The ground state's angular momentum in a quantum disc in a uniform field

The Hamiltonian H = (−i∇ − A)² − 6r² acts on the continuum disc r < 1, with ψ = 0 at r = 1. The field is B = 4, so A_φ = 2r. Which angular factor e^(imφ) has the lowest level E, and what is E?

Bounds are rounded outwards (lower ones down, upper ones up). Gaps come from the printed numbers.

The enclosed flux is Φ = 2r² quanta, and sector m has the potential (m − Φ)²/r² − 6r². Since 0 ≤ Φ ≤ 2, any m < 0 or m > 2 has a higher potential everywhere than the nearer of those two, and can't be lowest. Put x = r² and write the radial function as r^|m| f(x). For f > 0 obeying the boundary conditions, a sector's lowest level lies within the range of Hf/f (Barta). When its numerator and denominator are expanded in x^j(1 − x)^(n − j), with n the larger degree, Hf/f is a weighted mean of the ratios of their coefficients. Numerical solutions suggest separating the sectors at 8.

m = 0: Hf = −4x f″ − 4f′ − 2x f.
  f = (1 − x)(3 − x), f′ = −4 + 2x,
  Hf/f = (16 − 6x + 2x²)/(3 − x).
The ratios are 16/3 ≈ 5.33, 26/5 ≈ 5.20, 12/2 ≈ 6.00, all below 8.

m = 1: Hf = −4x f″ − 8f′ − (4 + 2x)f.
  f = (1 − x)(9 − 6x + x²), f′ = −15 + 14x − 3x²,
  Hf/f = (84 − 42x + 8x² − 2x³)/(9 − 6x + x²).
The ratios are 84/9 ≈ 9.33, 210/21 ≈ 10.00, 176/16 ≈ 11.00, 48/4 ≈ 12.00, all above 8.

m = 2: Hf = −4x f″ − 12f′ − (8 + 2x)f.
  f = (1 − x)(5 − 3x), f′ = −8 + 6x,
  Hf/f = (56 + 14x + 6x²)/(5 − 3x).
The ratios are 56/5 ≈ 11.20, 126/7 ≈ 18.00, 76/2 ≈ 38.00, all above 8.

So the ground state has m = 0. Polynomials fitted to flatten Hf/f about the numerical energies, checked exactly, for it and for m = 1, which lies about 4.67 higher:
degree | E ≥ | E ≤ | m = 1 level ≥ | ≤ | E's gap/splitting | seconds
3 | 5.25 | 5.44 | 9.74 | 10.19 | 0.041 | 0.01
4 | 5.3390 | 5.3456 | 10.0076 | 10.0170 | 0.0014 | 0.01
6 | 5.342023 | 5.342034 | 10.011447 | 10.011461 | 2.4e-6 | 0.02

The candidate sectors' lowest levels are about 5.342 (m = 0), 10.011 (m = 1) and 17.553 (m = 2). The commutator bound H ≥ B − 6r² gives only −2.

The lowest sector as B is scaled:
factor | m | lower | upper
0.3 | 0 | 4.5125 | 4.5126
0.55 | 0 | 4.7093 | 4.7094
0.85 | 0 | 5.0927 | 5.0928
1 | 0 | 5.3420 | 5.3421
1.1 | 0 | 5.5285 | 5.5286